Replacing the long-range repulsion in an acyclic C₁₂H₁₄ non-Kekulé diradical by a short-range lower bound

The molecule is C₁₂H₁₄, with the SMILES [CH2]C(=C)C(C=CC=C)=C([CH2])C=C. Its 12 carbons, numbered in that order, have one π orbital each, and the 11 bonds are 1–2–3, 4–5–6–7–8, 9–10, 11–12, 2–4, 4–9 and 9–11. The Hamiltonian is H = −t Σ hᵢⱼ + U Σ nᵢ↑nᵢ↓ + Σ Vᵢⱼ(nᵢ − 1)(nⱼ − 1), where hᵢⱼ = Σσ (c†ᵢσ cⱼσ + h.c.) hops along a bond. Here t = 2.4 eV and U = 11.13 eV. The geometry is idealized as flat, with bonds of 1.4 Å and 120° angles; 1–2–4–5, 9–4–5–6, 2–4–9–11, 4–5–6–7, 5–6–7–8 and 4–9–11–12 are trans. The last sum has each pair of atoms once. At r Å apart, Vᵢⱼ is the Mataga–Nishimoto form U/(1 + Ur/14.4) rounded to 0.01 eV, which at the shortest distances gives 5.35 eV at 1.40 Å, 3.87 eV at 2.425 Å and 3.52 eV at 2.80 Å.

E₀ is the lowest energy of this finite Pariser–Parr–Pople model with 12 π electrons. How much of the repulsion can a short-range model keep, while staying below it as an operator?

Bounds are rounded outwards (lower ones down, upper ones up), and the uniform repulsion W is rounded down. Errors come from the printed numbers.

Up to one-body terms the repulsion is ½Σᵢⱼ Vᵢⱼnᵢnⱼ, with Vᵢᵢ = U. Some of its rows are:
atom 1: 11.13, 5.35, 3.87, 3.87, 2.88, 2.62, 2.09, 1.87, 3.52, 3.87, 2.62, 2.27
atom 2: 5.35, 11.13, 5.35, 5.35, 3.87, 3.52, 2.62, 2.27, 3.87, 3.52, 2.88, 2.34
atom 3: 3.87, 5.35, 11.13, 3.87, 3.52, 3.87, 2.88, 2.62, 2.88, 2.62, 2.34, 1.95
atom 4: 3.87, 5.35, 3.87, 11.13, 5.35, 3.87, 2.88, 2.34, 5.35, 3.87, 3.87, 2.88
atom 5: 2.88, 3.87, 3.52, 5.35, 11.13, 5.35, 3.87, 2.88, 3.87, 2.88, 3.52, 2.62
atom 6: 2.62, 3.52, 3.87, 3.87, 5.35, 11.13, 5.35, 3.87, 2.88, 2.34, 2.62, 2.09

Put xᵢ = nᵢ − 1, so that Σxᵢ = 0; all eigenvalues below are on such neutral vectors. If V − W is positive semidefinite on them, dropping ½x·(V − W)x can only lower the energy. This is Onsager's argument, and it leaves the repulsion W and a one-body potential. The simpler model's ground state, tried in the full H, also gives an upper bound. A uniform on-site W can be as large as V's least eigenvalue, 4.540 eV, whose charge pattern is (0.11, −0.41, 0.11, 0.58, −0.31, 0.13, −0.04, −0.01, −0.49, 0.16, 0.26, −0.11). With W = 4.53 eV, the dropped term's mean in H's numerical ground state is spread over V's eigenvectors as follows.

eigenvalue v | ⟨x²⟩ along it | ½(v − 4.53)⟨x²⟩
4.540 | 0.5211 | 0.003
4.948 | 0.4779 | 0.100
5.004 | 0.4827 | 0.114
5.558 | 0.4281 | 0.220
5.874 | 0.4105 | 0.276
6.720 | 0.2097 | 0.230
6.863 | 0.2730 | 0.318
8.267 | 0.1210 | 0.226
9.437 | 0.1552 | 0.381
12.733 | 0.0443 | 0.182
15.871 | 0.0407 | 0.231

A small semidefinite program then chooses, for each of three ranges, a W that is positive semidefinite on neutral vectors and makes that mean nearly least, and V − W ⪰ 0 is checked exactly after rounding. The longest-ranged W is not shown. The table has each entry where some W isn't 0.

atom or pair | V | W on-site | W up to one bond
1 | 11.13 | 6.42 | 6.29
2 | 11.13 | 4.01 | 6.28
3 | 11.13 | 6.23 | 6.60
4 | 11.13 | 4.32 | 5.87
5 | 11.13 | 5.15 | 6.17
6 | 11.13 | 4.59 | 5.26
7 | 11.13 | 4.66 | 6.77
8 | 11.13 | 6.05 | 8.50
9 | 11.13 | 4.27 | 6.00
10 | 11.13 | 5.40 | 6.32
11 | 11.13 | 3.93 | 6.38
12 | 11.13 | 6.55 | 7.33
1–2 | 5.35 | 0 | 0.95
2–3 | 5.35 | 0 | 1.03
2–4 | 5.35 | 0 | 0.77
4–5 | 5.35 | 0 | 0.76
4–9 | 5.35 | 0 | 0.72
5–6 | 5.35 | 0 | 0.62
6–7 | 5.35 | 0 | 0.45
7–8 | 5.35 | 0 | 2.07
9–10 | 5.35 | 0 | 0.79
9–11 | 5.35 | 0 | 0.80
11–12 | 5.35 | 0 | 1.30

Each interacting model's energy is certified by Barta's inequality in Lieb's cone of spin-reflection-positive states, in about 8.9 s. The best determinant found, with Sᶻ = 1, gives −17.596 eV, which is 2.150 eV above the last row's upper bound. Errors are measured from that bound, as shares of this correlation energy.

W | largest eigenvalue of V − W | dropped term's mean in H's state | Σ⟨nᵢ↑nᵢ↓⟩ in the simpler model | E₀ ≥ | E₀ ≤ | lower bound's error
none (Hartree) | 15.87 | 9.447 | degenerate | −32.927 | – | 613%
uniform on-site | 11.34 | 2.281 | 1.88 | −22.346 | −19.355 | 121%
on-site | 10.82 | 1.600 | 1.77 | −21.547 | −19.501 | 84%
up to one bond | 7.73 | 0.749 | 1.68 | −20.549 | −19.683 | 37%
up to two bonds | 5.81 | 0.475 | 1.64 | −20.245 | −19.719 | 23%
all of V | 0.00 | 0.000 | 1.58 | −19.747 | −19.746 | –

Cutting V off in the fluctuations x, while keeping the one-body potential, isn't safe. Taking U alone or U and the bonds' Vᵢⱼ as W leaves least eigenvalues of −6.59 and −8.24 eV in V − W, and gives energies of about −13.508 and −19.711 eV, both above E₀.